Certifying the spin gap of a C₁₂H₁₂ hydrocarbon with one square in the Pariser–Parr–Pople model

The molecule is C₁₂H₁₂, with the SMILES C=CC=C(C=C)C(=C)C1=CC=C1. Its 12 carbons, numbered in that order, have one π orbital each, and the 12 bonds are 1–2–3–4–5–6, 7–8, 9–10–11–12, 4–7, 7–9 and 9–12. The Hamiltonian is H = −t Σ hᵢⱼ + U Σ nᵢ↑nᵢ↓ + Σ Vᵢⱼ(nᵢ − 1)(nⱼ − 1), where hᵢⱼ = Σσ (c†ᵢσ cⱼσ + h.c.) hops along a bond. Here t = 2.4 eV and U = 11.26 eV. The geometry is idealized as flat, with bonds of 1.4 Å, regular rings, radial bonds from the rings and 120° angles in the chains; 1–2–3–4, 2–3–4–7, 3–4–5–6, 3–4–7–8 and 4–7–9–10 are trans. The last sum has each pair of atoms once. At r Å apart, Vᵢⱼ is Ohno's form U/√(1 + (Ur/14.4)²) rounded to 0.01 eV, which at the shortest distances gives 7.59 eV at 1.40 Å, 6.11 eV at 1.98 Å and 5.25 eV at 2.425 Å.

For 12 π electrons in this finite lattice model, E(S) is the lowest energy with total spin S. Which spin lies lowest, and by how much?

Bounds are rounded outwards (lower ones down, upper ones up). Gaps and ratios come from the rounded numbers.

The Hückel levels are ±5.557, ±4.542, ±3.187, ±2.560, ±0.947 and 0 (twice) eV, so 12 free electrons leave an open shell, with two in the two orbitals at 0 eV. That level is spanned by |8⟩ − |9⟩ + |11⟩ and |10⟩ − |12⟩, which share no atom. Atoms 1, 3, 5, 7, 10 and 12 form one sublattice, against six in the other, so Ovchinnikov's rule suggests S = 0. The table has the first four of the seven possible spins.

S | multiplets | free electrons | E(S) ≤ (Lanczos vector)
0 | 226,512 | −33.59 | −24.081
1 | 382,239 | −33.59 | −23.786
2 | 196,625 | −31.69 | −22.455
3 | 44,044 | −26.57 | −18.716

The trial states suggest Δ = E(1) − E(0) ≈ 0.295 eV, but a positive lower bound on Δ needs a lower bound on E(1) above −24.081 eV. We minimize ⟨H⟩ over moments for which ⟨A†B⟩ is a positive semidefinite matrix, and verify the dual solution in interval arithmetic. The sector enters as ⟨A†Z⟩ = 0 for Z = Σnᵢ − 12 and the total Sᶻ − S and S⁺, which annihilate a multiplet's top state. Moments are averaged over particle–hole conjugation. Rung 0 draws A and B from 1, cᵢσ, nᵢ, nᵢ↑nᵢ↓, cᵢ↑cᵢ↓ and the spins Sᵢ, and each later rung adds a family, all together with adjoints, spin-rotated images and i ↔ j.

rung | added | moments | seconds | E(0) ≥ | E(1) ≥ | Δ ≥ | Δ ≤
0 | – | 312 and 552 | 0.3 | −33.587 | −33.587 | −9.506 | 9.801
1 | nᵢ↓cᵢ↑ on the 12 atoms | 408 and 750 | 0.5 | −28.590 | −28.303 | −4.222 | 4.804
2 | c†ᵢσ cⱼσ′ and cᵢσ cⱼσ′ on the 12 bonds | 873 and 1860 | 5.3 | −25.986 | −25.371 | −1.290 | 2.200
3 | Sᶻᵢcⱼ↑ + S⁻ᵢcⱼ↓ on the 12 bonds | 1215 and 2544 | 11 | −25.071 | −24.740 | −0.659 | 1.285
4 | nᵢcⱼ↑ on the 12 bonds | 1761 and 3649 | 34 | −24.786 | −24.472 | −0.391 | 1.000

No rung proves Δ > 0: the last leaves 0.686 eV between the bounds on E(1), which is 2.3 times the expected gap. The differences of each rung's two lower bounds, 0.287, 0.615, 0.331 and 0.314 eV from rung 1 on, are only estimates. At rung 2, a rotation-invariant mixture with only ⟨S²⟩ ≥ 2 has 873 moments and gives E(1) ≥ −25.890 eV, a loss of 0.519 eV. Keeping Sᶻ = 1 but dropping the condition on S⁺ gives −25.380 eV, a loss of 0.009 eV.

Some uncertified moments at rung 4, beside the trial states', are:

moment | S = 0, optimum | S = 0, trial | S = 1, optimum | S = 1, trial
⟨Sᶻ₁⟩ | 0.000 | 0.000 | 0.044 | −0.018
⟨Sᶻ₂⟩ | 0.000 | 0.000 | −0.002 | 0.008
⟨Sᶻ₃⟩ | 0.000 | 0.000 | 0.023 | −0.025
⟨Sᶻ₄⟩ | 0.000 | 0.000 | 0.017 | 0.020
⟨Sᶻ₅⟩ | 0.000 | 0.000 | −0.003 | −0.007
⟨Sᶻ₆⟩ | 0.000 | 0.000 | 0.025 | 0.013
⟨Sᶻ₇⟩ | 0.000 | 0.000 | −0.028 | −0.051
⟨Sᶻ₈⟩ | 0.000 | 0.000 | 0.208 | 0.195
⟨h₁₂⟩ | 1.597 | 1.660 | 1.557 | 1.659
⟨h₂₃⟩ | 0.946 | 0.853 | 0.986 | 0.854
⟨h₃₄⟩ | 1.364 | 1.429 | 1.310 | 1.427
⟨h₄₅⟩ | 0.837 | 0.763 | 0.860 | 0.762
⟨h₄₇⟩ | 0.805 | 0.695 | 0.828 | 0.699
⟨h₅₆⟩ | 1.656 | 1.702 | 1.636 | 1.703
⟨h₇₈⟩ | 1.358 | 1.468 | 1.300 | 1.410
⟨h₇₉⟩ | 0.961 | 0.870 | 0.983 | 0.928
electrons per orbital at −2.560 | 1.926 | 1.916 | 1.920 | 1.919
electrons per orbital at −0.947 | 1.811 | 1.793 | 1.740 | 1.792
electrons per orbital at 0.000 | 1.000 | 1.000 | 1.000 | 1.000
electrons per orbital at 0.947 | 0.189 | 0.207 | 0.260 | 0.207

For the plain Hubbard model on the same graph, in units of t, the first rungs give these lower bounds on Δ.

model | E(0) ≤ | E(1) ≤ | difference | rung 1 | rung 2 | rung 3
Hubbard, U = 1t | −11.467 | −11.431 | 0.036 | −0.191 | −0.182 | −0.044
Hubbard, U = 2t | −9.439 | −9.328 | 0.111 | −0.479 | −0.438 | −0.098
Hubbard, U = 4t | −6.628 | −6.398 | 0.230 | −0.826 | −0.739 | −0.172